Magnetization steps of spins 3/2 on a Möbius ladder with 4 rungs

All 8 sites have spin s = 3/2. H = Σ J Sᵢ·Sⱼ over 12 bonds:
J = 2 on 1–2, 1–8, 2–3, 3–4, 4–5, 5–6, 6–7, 7–8
J = 1 on 1–5, 2–6, 3–7, 4–8
Bound the lowest energy E(S) of each total spin. With M the total Sᶻ, which M are provably the ground state's in H − hM?

Bounds on E(S) are rounded outwards (lower ones down, upper ones up), and the largest ε is rounded up. Gaps, steps and percentages come from the printed numbers.

The polarized state has E(12) = 8×4.5 + 4×2.25 = 45. A magnon Σ uᵢS⁻ᵢ lowers this by ε if εuᵢ = Σⱼ J sⱼ(uᵢ − uⱼ). Here Σⱼ J sⱼ is 7.5 on every site, which leads to ε(ε − 6)²(ε − 12)(ε² − 18ε + 63)² = 0. The largest ε is the top root of ε² − 18ε + 63, just under 13.2427 (2-fold). With each spin split into 2s spins 1/2, magnons are bosons whose hard cores and SᶻSᶻ repulsion (J > 0) only raise the energy, so E(12 − k) ≥ 45 − 13.2427k, and ε is the saturation field.

For S = 3, split H − 2M into solvable pieces and their symmetry images, whose minima add up to a lower bound. S(A) sums the spins on the sites A, and a ⊗ b → c gives the sizes of two spins and of their sum. M′ is a piece's own M:
  0.75 S₁·S(2,8) is least at 3/2 ⊗ 3 → 3/2: 0.75×(−6) = −4.5 [8 images]
  0.5 S(1,4)·S(5,8) − M′ is least at 3 ⊗ 3 → 1: 0.5×(−11) − 1×1 = −6.5; likewise S(1,6)·S(2,5), S(2,7)·S(3,6) and S(3,8)·S(4,7)
Bonds in several pieces get their full J: 2×0.75 + 0.5 = 2 on 1–2; 2×0.5 = 1 on 1–5 (and bonds equivalent by symmetry). The pieces' fields total 2×1 = 2 on every site. The sum is −8×4.5 − 4×6.5 = −62, so at M = S, E(S) ≥ −62 + 2S.

A moment bound minimizes ⟨H⟩ requiring only ⟨O†O⟩ ≥ 0 for spin polynomials O of a given degree (at degree 3, scalars and vectors on connected sites), and that S² acts as S(S+1) in the moments used. From degree 2 it also uses two facts about a sector's lowest state: ⟨[H, Sᵢ·Sⱼ×Sₖ]⟩ = 0, and ⟨[O, [H, O]]⟩ ≥ 0 for O = Σ c Sᵢ·Sⱼ. At S = 3 the sizes are 4 (<0.1 s), 42 (<0.1 s) and 203 (0.2 s) moments. Certified bounds on E(S), with the pieces retuned for each S:
S | multiplets | magnons ≥ | pieces ≥ | degree 1 ≥ | degree 2 ≥ | degree 3 ≥ | trial ≤
11 | 7 | 31.757 | 30.000 | 15.408 | 31.102 | 31.607 | 31.758
10 | 28 | 18.514 | 15.000 | 3.269 | 18.354 | 18.966 | 19.526
9 | 84 | 5.271 | 1.000 | −7.767 | 6.749 | 7.492 | 8.324
8 | 202 | −7.971 | −13.000 | −17.699 | −3.718 | −2.862 | −1.855
7 | 406 | −21.214 | −23.000 | −26.527 | −13.040 | −12.108 | −10.936
6 | 700 | −34.457 | −33.000 | −34.252 | −21.203 | −20.234 | −18.977
5 | 1044 | −47.699 | −42.000 | −40.874 | −28.182 | −27.222 | −25.949
4 | 1351 | −60.942 | −51.000 | −46.391 | −33.945 | −33.047 | −31.865
3 | 1505 | −74.185 | −56.000 | −50.806 | −38.532 | −37.687 | −36.653
2 | 1400 | −87.427 | −57.000 | −54.116 | −41.927 | −41.138 | −40.361
1 | 1000 | −100.670 | −57.000 | −56.323 | −44.132 | −43.392 | −42.940
0 | 364 | −113.913 | −57.000 | −57.427 | −45.200 | −44.502 | −44.330

Relative to the spectrum's width, about 45 + 44.33 = 89.33, the worst gaps to the trial energies are 78% for magnons (at S = 0), 22% for pieces (at S = 3), 18% for degree 1 (at S = 11), 2.5% for degree 2 (at S = 5) and 1.4% for degree 3 (at S = 5).

M = S is lowest wherever its trial energy − hS is below the lower bound − hS′ of every other spin S′. That proves these steps below saturation:
  M = 0 between h = 0 and −43.392 + 44.33 = 0.938
  M = 1 between h = −42.94 + 44.502 = 1.562 and −41.138 + 42.94 = 1.802
  M = 10 between h = 19.526 − 7.492 = 12.034 and 31.757 − 19.526 = 12.231
  M = 11 between h = 31.758 − 18.966 = 12.792 and 45 − 31.758 = 13.242
The widest of these, at M = 0, spans 7.1% of the saturation field. The table leaves M = 2, 3, 4, 5, 6, 7, 8 and 9 undecided.